Carrying a lower bound's operators from one geometry to the next: two As–N π bonds of AsN at 1.57 Å

AsN, with its nuclei 1.57 Å apart along z. We keep 4 electrons in 4 atom-centred combinations of RHF/def2-TZVP orbitals, and freeze the other 36. They are 1 = px(As), 2 = px(N), 3 = py(As), 4 = py(N).

Let a_p and b_p remove an up and a down electron from orbital p, and E_pq = a_p†a_q + b_p†b_q. Then H = Σ h_pq E_pq + ½ Σ (pq|rs) (E_pq E_rs − δ_qr E_ps) is defined by these rounded integrals, with h_pq = h_qp and (pq|rs) = (qp|rs) = (rs|pq). Any others are set to zero. That can drop small repulsion integrals, apart from their mean field, which we add to h. With that and the rounding, this H is only a model of the active space. Energies are in millihartree.
h11 = −1254, h22 = −1753, h33 = −1254, h44 = −1753, h12 = −120, h34 = −120
(11|11) = 396, (11|22) = 292, (11|33) = 350, (11|44) = 283, (22|22) = 708, (22|33) = 283, (22|44) = 637, (33|33) = 396, (33|44) = 292, (44|44) = 708
(12|12) = 7, (13|13) = 23, (24|24) = 36, (34|34) = 7
(11|12) = 3, (11|34) = 3, (22|12) = −10, (22|34) = −8, (33|12) = 3, (33|34) = 3, (44|12) = −8, (44|34) = −10
(12|34) = 5, (13|24) = 4

E₀ is the lowest energy of this finite-basis H for 4 electrons with total spin 0. ⟨H⟩ is linear in the moments γ_pq = ⟨E_pq⟩ and Γ(pq|rs) = ⟨E_pq E_rs⟩ − δ_qr γ_ps, the spin-free one- and two-electron reduced density matrices (RDMs). As H is real, we can take the state to be real, with γ_pq = γ_qp and Γ(pq|rs) = Γ(rs|pq) = Γ(qp|sr). Minimizing ⟨H⟩ over all values of the moments that meet a chosen set of necessary conditions is a semidefinite program, and gives a lower bound (the variational 2-RDM method, or bootstrap).

Our operators are the excitations E_pq, the triplet excitations M_pq = √6 b_p†a_q, the singlet pairs S_pq = b_q a_p + b_p a_q, the triplet pairs T_pq = √6 a_q a_p, the hole pairs S† and T†, and c_p = √2 a_p and c†. The square roots only clear fractions. Averaging a state over all directions of its spin leaves γ and Γ unchanged, so we always do so, for trial states too. Then γ and Γ determine the averages of our operators' products, through ⟨a_p†a_q⟩ = γ_pq/2, ⟨a_p†b_r†b_s a_q⟩ = [2Γ(pq|rs) + Γ(ps|rq)]/6 and ⟨a_p†a_r†a_s a_q⟩ = [Γ(pq|rs) − Γ(ps|rq)]/6, and the same with a and b exchanged.

The N-representability conditions that we impose are:
- Sum rules, two for the number of electrons and one for the total spin: Σ γ_pp = 4, Σ_r Γ(pq|rr) = 3γ_pq and Σ_r Γ(pr|rq) = 0.
- The square O†O has ⟨O†O⟩ ≥ 0 for every real combination O of the operators in a chosen basis, so that their moment matrix ⟨A†B⟩ is positive semidefinite. It has a block for each type of operator, and the constant 1 counts as type E. Complete blocks give the P (S, T), Q (S†, T†) and G (E, M) conditions.

For a cubic operator O, the three-body terms cancel in the anticommutator {O†, O} = O†O + OO†, which we take as its square. So ⟨{O†, O}⟩ ≥ 0 is one more condition on the same moments (Erdahl). Cubic operators in the basis get blocks of their own, with entries ⟨{A†, B}⟩. The blocks Ec and Ma hold the products E_pq c_r (spin 1/2) and M_pq a_r (spin 3/2), and if complete they give the T2 condition. Sc and Ta hold S_pq c_r (spin 1/2) and T_pq a_r (spin 3/2), and give T1. Not all are independent, as S_pq c_r + S_qr c_p + S_rp c_q = 0.

This H is small enough to diagonalize, so we do that first. To make a trial state, we take the main kets of the exact lowest state, and optimize and round their amplitudes. This trial state, which we don't normalize, gives an upper bound. In its kets, pq creates the singlet pair a_p†b_q† + a_q†b_p†, and pp creates a_p†b_p†.
ψ = 100|12 34⟩ + 72|12 44⟩ + 72|22 34⟩ + 67|11 44⟩ + 67|22 33⟩ + 48|11 34⟩ + 48|12 33⟩ + 36|22 44⟩ + 14|11 33⟩ + 14|13 24⟩ − 7|11 22⟩ − 7|33 44⟩
Its energy is U ≈ −4226.526, and its correlation energy, counted from the determinant of its most occupied natural orbitals, is 85. The orbitals hold 0.91, 1.09, 0.91 and 1.09 electrons. By the gap we mean U minus the lower bound, and by a gain or loss a rise or fall of the lower bound. We also use E₀ to judge our progress and decide when to stop.

We start with every linear and quadratic operator in the basis. The bound is then −4230.58.

At each step we look for single operators or small groups that would rule out the current minimizer, and shortlist them, mainly by cheap estimates that use ψ. We try each candidate by solving again, and keep the one that raises the bound most per operator. Those that we show or work through are picked afterwards: the winner, and a sample that favours large gains and violations. Choices are made before rounding, and ties or very near ties are broken arbitrarily. Gains, losses and computed bounds follow from the rounded gaps, so a very small gain or loss shows as zero. Moments, matrix entries, weights and other diagnostics are each rounded from unrounded values, so they can disagree in the last digits, or show as zero when small. Numbers are computed in floating point unless they are called proved. Proved bounds are rounded outwards, and the windows between them come from the printed numbers, as do percentages. By the minimizer we mean the optimal moments, taken near their analytic centre if they aren't unique.

If a square averages to −v at the minimizer, forcing it up to zero should raise the bound by about kv²/2, where k is its stiffness. A new operator often gains more than that, since it allows other squares too. One extra solve gives the stiffness of every square: 1/k = gᵀ(∇²Φ)⁻¹g, where g is the gradient of that average with respect to the independent moments, and Φ = −μ Σ log det is the interior-point solver's barrier, summed over the blocks and scalar inequalities, at the central path's point with μ = gap/200.

Step 1. The gap is 4.05. We try 22 candidates, and show 12.
(a) The minimizer has Γ(14|32) = −0.29 (−0.33 in ψ; coefficient 0 in ⟨H⟩) and Γ(22|22) = 0.418 (0.428 in ψ). For A = S14c2, B = S22c3, C = S11c3 and D = S12c3,
⟨{A†, A}⟩ = 4 − 2γ11 − 2γ22 − 2γ44 + Γ(11|22) + 2Γ(11|44) + 2Γ(14|41) + Γ(22|44) = 0.922
⟨{A†, B}⟩ = −2Γ(12|43) − 2Γ(13|42) = −1.230, ⟨{B†, B}⟩ = 8 − 8γ22 − 4γ33 + 4Γ(22|22) + 4Γ(22|33) = 1.734
⟨{A†, C}⟩ = 2Γ(14|32) = −0.584, ⟨{B†, C}⟩ = 4Γ(12|12) = 1.008, ⟨{C†, C}⟩ = 8 − 8γ11 − 4γ33 + 4Γ(11|11) + 4Γ(11|33) = 0.87
⟨{A†, D}⟩ = γ34 − Γ(11|34) − Γ(13|41) + Γ(23|42) = 0.03, ⟨{B†, D}⟩ = −4γ12 + 4Γ(12|22) + 2Γ(12|33) = 0.08, ⟨{C†, D}⟩ = −4γ12 + 4Γ(11|12) + 2Γ(12|33) = −0.44, ⟨{D†, D}⟩ = 4 − 2γ11 − 2γ22 − 2γ33 + 2Γ(11|22) + Γ(11|33) + 2Γ(12|21) + Γ(22|33) = 2.66
So O = A + B − 0.6C − 0.1D has ⟨{O†, O}⟩ = −0.048, against 0.014 in ψ.
Adding S11c3, S12c3, S14c2 and S22c3 would give the enlarged matrix the lowest eigenvalue −0.024, whose eigenvector's square has stiffness 980, which suggests a gain of 0.28. They gain 0.72.
(b) The minimizer has Γ(22|33) = 1.108 (1.098 in ψ) and Γ(34|43) = 0.657 (0.646 in ψ; coefficient 7 in ⟨H⟩). For A = M23a4 and B = M21a2,
⟨{A†, A}⟩ = 3γ22 − 2Γ(22|33) − 2Γ(22|44) − Γ(23|32) − Γ(24|42) + Γ(33|44) − Γ(34|43) = 0
⟨{A†, B}⟩ = Γ(13|24) − Γ(14|23) = −0.017, ⟨{B†, B}⟩ = 3γ22 − Γ(11|22) − 2Γ(12|21) − 3Γ(22|22) = 0.035
So O = A + 0.4B has ⟨{O†, O}⟩ = −0.0080, against 0.00031 in ψ.
Adding M21a2 and M23a4 would give eigenvalue −0.0072 and stiffness 12000, so we expect 0.31. They gain 0.26, though neither helps alone.
Gains from other candidates: E13c3, E14c3, E14c4 and E23c4 → 0.26; M11a2 and M13a4 → 0.23; M11a3, M11a4, M12a4 and M21a4 → 0.60; M23a4 and M31a3 → 0.08; M31a2 and M33a4 → 0.23; M31a3, M32a3, M32a4 and M42a3 → 0.60; M41a2 and M43a4 → 0.26; S12c4 and S44c3 → 0.08; S14c2 and S44c3 → 0.09; S23c4, S33c1, S34c1 and S44c1 → 0.72.
We keep S11c3, S12c3, S14c2 and S22c3.

The dual solution is a certificate: it writes ⟨H⟩ as the bound plus nonnegative terms, such as weighted squares. A term's slack is its value in ψ, so the slacks add up to the gap and show where the bound, or ψ, falls short. In a tight certificate, an operator's square can therefore have a large weight only if the operator nearly annihilates ψ. A certificate's split into squares isn't unique, so squares that we quote in different places can come from different splits.

Step 2. The gap is 3.33. We try 22 candidates, and show 7.
Terms with most slack, taking at most one from each block: the square of E44 + 0.86 E22 − 0.3 E43 − 1.89 + … with weight 257 has 1.5; the square of M41 − 0.99 M23 − 0.8 M32 + 0.79 M31 + … with weight 4.4 has 0.6.
The off-diagonal moments that lower the minimizer's energy most, relative to ψ, are Γ(12|34) = 0.56 (0.61 in ψ; coefficient 10 in ⟨H⟩), Γ(24|24) = −0.029 (−0.025 in ψ; coefficient 36 in ⟨H⟩), Γ(34|34) = 0.252 (0.271 in ψ; coefficient 7 in ⟨H⟩) and Γ(12|12) = 0.255 (0.271 in ψ; coefficient 7 in ⟨H⟩).
add | lowest eigenvector of the enlarged matrix | eigenvalue −v | eigenvector's square in ψ | k | kv²/2 | gain
M13a4, M31a4, M41a3 | M13a4 − 0.2 M41a3 − 0.2 M31a4 | −0.014 | 0.0030 | 950 | 0.09 | 0.14
M21a3, M22a4, M31a2 | M31a2 + 0.1 M21a3 − 0.09 M22a4 | −0.011 | 0.0013 | 1400 | 0.08 | 0.09
M31a2, M33a4 | 0.9 M31a2 + 0.4 M33a4 | −0.0068 | 0.00031 | 4200 | 0.10 | 0.11
S11c2, S34c1, S44c2 | S11c2 − 0.1 S44c2 + 0.1 S34c1 | −0.015 | 0.0019 | 770 | 0.09 | 0.11
S23c1 | 0.6 S14c2 + 0.6 S22c3 + 0.3 S23c1 − 0.3 S11c3 + … | −0.00083 | 0.00083 | 2200 | <0.01 | 0.01
S33c4 | S33c4 − 0.09 S14c2 − 0.09 S22c3 + 0.07 S12c3 + … | −0.010 | 0.0033 | 1100 | 0.06 | 0.05
S44c3 | 0.8 S44c3 + 0.4 S22c3 − 0.3 S11c3 + 0.2 S14c2 + … | −0.023 | 0.0008 | 280 | 0.07 | 0.13
We keep S44c3, which takes three electrons from py(As) and py(N).

Step 3. The gap is 3.20. We try 22 candidates, and show 9.
Slack in each block or other part of the certificate, leaving out any that rounds to zero: E 1.89, M 0.22, S 0.49, S† 0.42, T 0.06, T† 0.06, Sc 0.06.
(a) The minimizer has Γ(14|32) = −0.299 (−0.333 in ψ; coefficient 0 in ⟨H⟩) and Γ(22|44) = 1.074 (1.081 in ψ). For A = S14c2, B = S12c4 and C = S11c3,
⟨{A†, A}⟩ = 4 − 2γ11 − 2γ22 − 2γ44 + Γ(11|22) + 2Γ(11|44) + 2Γ(14|41) + Γ(22|44) = 0.8843
⟨{A†, B}⟩ = −2 + γ11 + γ22 + γ44 − Γ(11|22) − Γ(11|44) − Γ(12|21) − Γ(14|41) + Γ(24|42) = −1.5272, ⟨{B†, B}⟩ = 4 − 2γ11 − 2γ22 − 2γ44 + 2Γ(11|22) + Γ(11|44) + 2Γ(12|21) + Γ(22|44) = 2.637
⟨{A†, C}⟩ = 2Γ(14|32) = −0.599, ⟨{B†, C}⟩ = 2Γ(12|34) = 1.120, ⟨{C†, C}⟩ = 8 − 8γ11 − 4γ33 + 4Γ(11|11) + 4Γ(11|33) = 0.89
So O = A + 0.63B − 0.1C has ⟨{O†, O}⟩ = −0.0058, against 0.0027 in ψ.
Adding S12c4 would give eigenvalue −0.0066 and stiffness 11000, so we expect 0.24. It gains 0.31.
(b) The minimizer has Γ(11|44) = 1.116 (1.098 in ψ) and Γ(34|43) = 0.657 (0.646 in ψ; coefficient 7 in ⟨H⟩). For A = M13a4 and B = M11a2,
⟨{A†, A}⟩ = 3γ11 − 2Γ(11|33) − 2Γ(11|44) − Γ(13|31) − Γ(14|41) + Γ(33|44) − Γ(34|43) = −0.004
⟨{A†, B}⟩ = Γ(13|24) − Γ(14|23) = −0.014, ⟨{B†, B}⟩ = 3γ11 − 3Γ(11|11) − Γ(11|22) − 2Γ(12|21) = 0.03
So O = A + 0.3B has ⟨{O†, O}⟩ = −0.010, against 0.0012 in ψ.
Adding M11a2 and M13a4 would give eigenvalue −0.0091 and stiffness 3300, so we expect 0.14. They gain 0.20, and separately they gain 0.00 and 0.00.
(c) The minimizer has Γ(33|33) = 0.232 (0.247 in ψ) and γ44 = 1.096 (1.091 in ψ). For A = S33c4, B = S11c4 and C = S22c4,
⟨{A†, A}⟩ = 8 − 8γ33 − 4γ44 + 4Γ(33|33) + 4Γ(33|44) = −0.004
⟨{A†, B}⟩ = 4Γ(13|13) = −0.107, ⟨{B†, B}⟩ = 8 − 8γ11 − 4γ44 + 4Γ(11|11) + 4Γ(11|44) = 1.77
⟨{A†, C}⟩ = 4Γ(23|23) = 0.008, ⟨{B†, C}⟩ = 4Γ(12|12) = 1.02, ⟨{C†, C}⟩ = 8 − 8γ22 − 4γ44 + 4Γ(22|22) + 4Γ(22|44) = 0.89
So O = A + 0.2B − 0.2C has ⟨{O†, O}⟩ = −0.025, against 0.0063 in ψ.
Adding S11c4, S22c4 and S33c4 would give eigenvalue −0.038 and stiffness 300, so we expect 0.22. They gain 0.34, and separately they gain 0.01, 0.02 and 0.07.
Gains from other candidates: M21a2, M41a4 and M42a3 → 0.24; M31a2 → 0.00; S13c2 → 0.00; S22c4 and S33c4 → 0.32; S24c1 → 0.31; S33c4 → 0.07.
We keep S12c4, which takes three electrons from px(As), px(N) and py(N). To see why S14c2 and S12c4 go together, note that S14c2|12 34⟩ = −0.5 S12c4|12 34⟩ and S14c2|13 24⟩ = −0.5 S12c4|12 34⟩. In ψ, |12 34⟩ and |13 24⟩ have amplitudes 100 and 14, so they cancel in S14c2 + 0.57 S12c4. Its square averages to 0.0072 in ψ, against 0.88 for S14c2 alone. The new certificate has S12c4 in the square of S14c2 + 0.81 S12c4 − 0.27 S22c3 + 0.05 S44c3 + …, with weight 56.

In tables, O combines the new operators, and perhaps some already in the basis, so that its square has a negative average at the minimizer.

Step 4, showing only what we keep:
step | gap | add | O | ⟨{O†, O}⟩ | in ψ | gain
4 | 2.885 | S22c4, S33c4 | S33c4 − 0.5 S44c3 − 0.2 S22c4 + 0.14 S12c3 | −0.012 | 0.0041 | 0.117

Step 5. The gap is 2.768. We try 11 candidates, and show 6.
Gains from some candidates: M12a3, M22a4 and M33a4 → 0.015; M21a2, M31a3 and M42a3 → 0.009; M23a4, M32a4 and M42a3 → 0.000; S11c4 → 0.037; S13c2 → 0.033; S23c1 → 0.033.
A larger group can help where its members can't. So when progress is slow, we may also add many of a block's operators at once, and repeatedly drop those that the certificate needs least. Of the groups along the way that are small enough for one step (never over 14) and keep over 15% of the gain that the pruning starts with, we take the one that gains most per operator. Blocks that are hardly violated or lack fewer than four operators are left out. A dash means that the operators added gain too little to be worth pruning, or that pruning left no such group.
block | lowest eigenvalue if complete | missing operators | gain from all | group left by pruning | its gain | per operator
Ec | −0.018 | 64 | 1.458 | E11c1, E11c2, E12c1, E12c2, E21c2, E22c1, E31c4, E32c3, E33c1, E33c2, E41c4, E42c3, E43c1, E44c1 | 0.561 | 0.040
Ma | −0.012 | 24 | 0.092 | – | – | –
Sc | −0.015 | 16 | 0.092 | – | – | –
We keep E11c1, E11c2, E12c1, E12c2, E21c2, E22c1, E31c4, E32c3, E33c1, E33c2, E41c4, E42c3, E43c1 and E44c1.

Steps 6 to 11, showing only what we keep:
step | gap | add | O | ⟨{O†, O}⟩ | in ψ | gain
6 | 2.207 | E14c4 | (no short one found with round coefficients and a sizeable violation) | – | – | 0.138
7 | 2.069 | S11c4 | S33c4 + 0.8 S11c4 − 0.5 S22c4 − 0.4 S12c3 − 0.2 S14c2 | −0.031 | 0.0085 | 0.128
8 | 1.941 | E34c2 | (no short one found with round coefficients and a sizeable violation) | – | – | 0.084
9 | 1.857 | E44c2 | (no short one found with round coefficients and a sizeable violation) | – | – | 0.062
10 | 1.795 | E24c4 | (no short one found with round coefficients and a sizeable violation) | – | – | 0.048
11 | 1.747 | E13c3 | (no short one found with round coefficients and a sizeable violation) | – | – | 0.072

At step 4 we also tried adding many operators at once and pruning them, but got no better small group. With 28 operators added, the gap is 1.675. We stop here to keep the program small. The gap misses our target of 1.329 by a factor of about 1.26, so we loosen our targets for the later geometries by that factor. We try removing each cubic operator in turn, and drop S11c4, S22c4 and S33c4, which add little. The gap is then 1.735.

The sum-of-squares certificate for the conditions that we chose, rounded to rational numbers and verified in exact arithmetic, proves E₀ ≥ −4228.262. These are some of its main squares:
weight | operator | slack
52 | E11c1 − 0.6 E42c3 + 0.49 E21c2 + 0.45 E41c4 + … | 0.27
21 | S14c2 + 0.42 S12c4 + 0.32 S22c3 − 0.27 S11c3 + … | 0.01
18 | E22c1 − 0.69 E33c1 + 0.67 E11c2 + 0.58 E42c3 + … | 0.33
6.6 | S22c3 + 0.9 S44c3 − 0.53 S11c3 − 0.52 S12c4 + … | 0.02
Note that E42c3|22 33⟩ = E41c4|12 34⟩. These kets have amplitudes 67 and 100 in ψ, so they cancel in E42c3 − 0.67 E41c4. Its square averages to 0.82 in ψ, against 1.3 for E42c3 alone.
Note that S14c2|12 34⟩ = −0.5 S22c3|22 33⟩ and S14c2|13 24⟩ = −0.5 S22c3|22 33⟩. In ψ, |12 34⟩, |13 24⟩ and |22 33⟩ have amplitudes 100, 14 and 67, so they cancel in S14c2 + 0.85 S22c3. Its square averages to 0.10 in ψ, against 0.88 for S14c2 alone.
Note that S22c3|22 33⟩ = S12c4|12 34⟩. These kets have amplitudes 67 and 100 in ψ, so they cancel in S22c3 − 0.67 S12c4. Its square averages to 0.091 in ψ, against 1.7 for S22c3 alone.

With the trial state, we have proved −4228.262 ≤ E₀ ≤ −4226.525, a window of 1.737, or 2.0% of ψ's correlation energy. Our earlier diagonalization gave E₀ ≈ −4226.543, so the lower bound is off by 1.719 and the upper by 0.018.

The next geometry: two As–N π bonds of AsN at 1.80 Å. We number each geometry's orbitals to match the last as well as we can, by their names, integrals and mean-field density, and carry each operator over by those numbers. H now has these integrals:
h11 = −1205, h22 = −1653, h33 = −1205, h44 = −1653, h12 = −78, h34 = −78
(11|11) = 389, (11|22) = 266, (11|33) = 345, (11|44) = 259, (22|22) = 694, (22|33) = 259, (22|44) = 624, (33|33) = 389, (33|44) = 266, (44|44) = 694
(12|12) = 5, (13|13) = 22, (24|24) = 35, (34|34) = 5
(22|12) = −12, (22|34) = −10, (44|12) = −10, (44|34) = −12
(12|34) = 4, (13|24) = 3

As before, we first diagonalize H and make a trial state:
ψ = 100|12 34⟩ + 54|12 44⟩ + 54|22 34⟩ + 53|11 44⟩ + 53|22 33⟩ + 41|11 34⟩ + 41|12 33⟩ + 20|13 24⟩ + 19|22 44⟩ + 9|11 33⟩ − 8|11 22⟩ − 8|33 44⟩
Its energy is U ≈ −3920.935, and its correlation energy, counted from the determinant of its most occupied natural orbitals, is 114. The orbitals hold 0.95, 1.05, 0.95 and 1.05 electrons.

With the same 25 cubic operators, the bound is −3923.517 and the gap is 2.582. This is what removing some of them would lose, for the last H and for this one:
operator | loss before | loss now
E12c2 | 0.643 | 0.92
E13c3 | 0.280 | 0.374
E14c4 | 0.380 | 0.53
E21c2 | 0.708 | 0.65
E22c1 | 0.366 | 0.55
E33c1 | 0.506 | 0.72
E44c2 | 0.206 | 0.219
S12c4 | 0.075 | 0.306

We add nothing here, because the gap meets our loosened target of 2.643, though it misses the original one of 2.097. Complete blocks would leave 2.090. We try removing each cubic operator in turn, but drop none.

The sum-of-squares certificate for the conditions that we chose, rounded to rational numbers and verified in exact arithmetic, proves E₀ ≥ −3923.517. These are some of its main squares:
weight | operator | slack
31 | E11c1 − 0.67 E42c3 + 0.43 E21c2 + 0.42 E41c4 + … | 0.46
16 | E22c1 − 0.77 E33c1 + 0.58 E42c3 − 0.57 E14c4 + … | 0.61
15 | S14c2 + 0.46 S12c4 − 0.41 S11c3 + 0.4 S22c3 + … | 0.03
5.2 | S22c3 + 0.95 S44c3 − 0.67 S11c3 − 0.41 S12c4 + … | 0.03
Note that S22c3|22 33⟩ = S12c4|12 34⟩. These kets have amplitudes 53 and 100 in ψ, so they cancel in S22c3 − 0.53 S12c4. Its square averages to 0.15 in ψ, against 1.4 for S22c3 alone.

With the trial state, we have proved −3923.517 ≤ E₀ ≤ −3920.934, a window of 2.583, or 2.3% of ψ's correlation energy. Our earlier diagonalization gave E₀ ≈ −3920.940, so the lower bound is off by 2.577 and the upper by 0.006.

The next geometry: two As–N π bonds of AsN at 2.10 Å. H now has these integrals:
h11 = −1154, h22 = −1547, h33 = −1154, h44 = −1547, h12 = −40, h34 = −40
(11|11) = 382, (11|22) = 236, (11|33) = 339, (11|44) = 232, (22|22) = 684, (22|33) = 232, (22|44) = 615, (33|33) = 382, (33|44) = 236, (44|44) = 684
(12|12) = 4, (13|13) = 21, (24|24) = 34, (34|34) = 4
(11|12) = −2, (11|34) = −2, (22|12) = −14, (22|34) = −12, (33|12) = −2, (33|34) = −2, (44|12) = −12, (44|34) = −14
(12|34) = 3, (13|24) = 2

As before, we first diagonalize H and make a trial state:
ψ = 50|12 34⟩ + 16|11 44⟩ + 16|12 44⟩ + 16|13 24⟩ + 16|22 33⟩ + 16|22 34⟩ + 15|11 34⟩ + 15|12 33⟩ + 4|22 44⟩ − 3|11 22⟩ − 3|33 44⟩ + 2|11 33⟩
Its energy is U ≈ −3636.193, and its correlation energy, counted from the determinant of its most occupied natural orbitals, is 164. The orbitals hold 0.99, 1.01, 0.99 and 1.01 electrons.

With the same 25 cubic operators, the bound is −3639.30 and the gap is 3.11. This is what removing some of them would lose, for the last H and for this one:
operator | loss before | loss now
E11c2 | 0.51 | 0.03
E13c3 | 0.374 | 0.21
E32c3 | 0.150 | 0.02
E43c1 | 0.193 | 0.04
S11c3 | 1.23 | 0.31
S12c3 | 0.46 | 0.02
S12c4 | 0.306 | 0.23

Step 1. The gap is 3.11. We try 23 candidates, and show 7.
Terms with most slack: the square of E42c3 − 0.79 E33c1 − 0.77 E11c1 − 0.72 E12c2 + … with weight 14 has 1.5; the square of E44 + 0.92 E22 − 0.17 E43 − 1.85 + … with weight 213 has 0.8.
add | eigenvector | −v | in ψ | k | kv²/2 | gain
E24c3 | 0.6 E24c3 + 0.6 E13c3 − 0.4 E22c1 + 0.3 E33c1 + … | −0.0041 | 0.0089 | 800 | 0.01 | 0.02
E41c3 | 0.6 E31c4 + 0.5 E41c3 + 0.4 E43c1 + 0.3 E33c2 + … | −0.0015 | 0.012 | 770 | <0.01 | 0.00
E42c4 | 0.5 E11c1 − 0.5 E42c3 + 0.4 E42c4 + 0.3 E12c2 + … | −0.0011 | 0.014 | 1000 | <0.01 | 0.00
E43c2 | 0.5 E22c1 − 0.5 E11c1 + 0.4 E12c2 + 0.1 E43c2 + … | −0.0054 | 0.019 | 3700 | 0.05 | 0.22
S11c4 | 0.6 S22c3 − 0.6 S11c3 − 0.4 S44c3 − 0.09 S11c4 + … | −0.0017 | 0.010 | 1300 | <0.01 | 0.01
S11c4, S22c4 | 0.7 S44c3 + 0.5 S11c4 − 0.5 S22c4 − 0.2 S12c3 + … | −0.027 | 0.0058 | 33 | 0.01 | 0.03
S33c4 | 0.7 S33c4 − 0.5 S22c3 + 0.4 S11c3 + 0.1 S12c4 + … | −0.024 | 0.0032 | 31 | 0.01 | 0.01
We keep E43c2, which takes two electrons from px(N) and py(As) and puts one into py(N).

Step 2. The gap is 2.894. We try 37 candidates.
As a check, we then solve for each operator not yet in block Ec, with these gains: E11c3 → 0.000; E11c4 → 0.000; E12c3 → 0.000; E12c4 → 0.000; E13c1 → 0.000; E13c2 → 0.000; E13c4 → 0.006; E14c1 → 0.000; E14c2 → 0.000; E14c3 → 0.027; E21c1 → 0.066; E21c3 → 0.000; E21c4 → 0.000; E22c2 → 0.009; E22c3 → 0.000; E22c4 → 0.000; E23c1 → 0.000; E23c2 → 0.000; E23c3 → 0.062; E23c4 → 0.053; E24c1 → 0.000; E24c2 → 0.000; E24c3 → 0.020; E31c1 → 0.000; E31c2 → 0.000; E31c3 → 0.013; E32c1 → 0.000; E32c2 → 0.000; E32c4 → 0.040; E33c3 → 0.000; E33c4 → 0.000; E34c1 → 0.010; E34c3 → 0.000; E34c4 → 0.000; E41c1 → 0.000; E41c2 → 0.000; E41c3 → 0.001; E42c1 → 0.000; E42c2 → 0.000; E42c4 → 0.001; E43c3 → 0.000; E43c4 → 0.000; E44c3 → 0.000; E44c4 → 0.000.
The best of these is also the best of our candidates. We keep E21c1, which takes two electrons from px(As) and puts one into px(N).

Step 3. The gap is 2.828. We try 39 candidates, and show 6.
add | eigenvector | −v | in ψ | k | kv²/2 | gain
E23c3 | 0.5 E44c2 − 0.5 E11c2 + 0.4 E23c3 − 0.4 E12c2 + … | −0.0069 | 0.018 | 1200 | 0.029 | 0.056
E23c4 | 0.6 E13c3 − 0.5 E14c4 + 0.3 E33c1 + 0.2 E23c4 + … | −0.013 | 0.0057 | 350 | 0.030 | 0.052
E41c3 | 0.5 E11c1 + 0.4 E41c3 − 0.4 E42c3 + 0.3 E43c1 + … | −0.0049 | 0.0092 | 2600 | 0.031 | 0.070
M12a3, M31a2 | M31a2 + 0.08 M12a3 | −0.0016 | 0.0053 | 400 | 0.001 | 0.001
M31a4, M41a3, M42a4 | 0.7 M31a4 + 0.6 M41a3 + 0.2 M42a4 | −0.015 | 0.0054 | 280 | 0.032 | 0.026
S33c4 | 0.8 S33c4 − 0.3 S22c3 + 0.3 S44c3 + 0.2 S11c3 + … | −0.028 | 0.0016 | 44 | 0.017 | 0.035
We keep E41c3, which takes two electrons from px(As) and py(As) and puts one into py(N).

With 3 operators added, the gap is 2.758. We stop here, because the gap meets our loosened target of 2.774, though it misses the original one of 2.201. Complete blocks would leave 2.550. We try removing each cubic operator in turn, and drop E12c2, E24c4, S12c3 and S14c2, which add little. The gap is then 2.855.

The sum-of-squares certificate for the conditions that we chose, rounded to rational numbers and verified in exact arithmetic, proves E₀ ≥ −3639.048. These are some of its main squares:
weight | operator | slack
164 | E22 + 0.96 E44 − 0.2 E43 − 1.74 + … | 0.74
56 | E11c1 − 0.67 E42c3 + 0.35 E41c4 + 0.33 E21c2 + … | 1.40
10 | E22c1 − 0.7 E33c1 − 0.7 E14c4 + 0.53 E13c3 + … | 0.34
5.7 | S44c3 + 0.58 S22c3 − 0.5 S11c3 − 0.12 S12c4 | 0.01

With the trial state, we have proved −3639.048 ≤ E₀ ≤ −3636.192, a window of 2.856, or 1.7% of ψ's correlation energy. Our earlier diagonalization gave E₀ ≈ −3636.232, so the lower bound is off by 2.816 and the upper by 0.040.

Here is a summary, with the gap that each H has if we give it the final basis, or complete blocks:
distance in Å | gap at first | added | dropped | kept | gap then | with the final basis | with complete blocks
1.57 | 4.05 | 28 | 3 | 25 | 1.735 | 2.189 | 1.310
1.8 | 2.582 | 0 | 0 | 25 | 2.582 | 2.905 | 2.090
2.1 | 3.11 | 3 | 4 | 24 | 2.855 | 2.855 | 2.550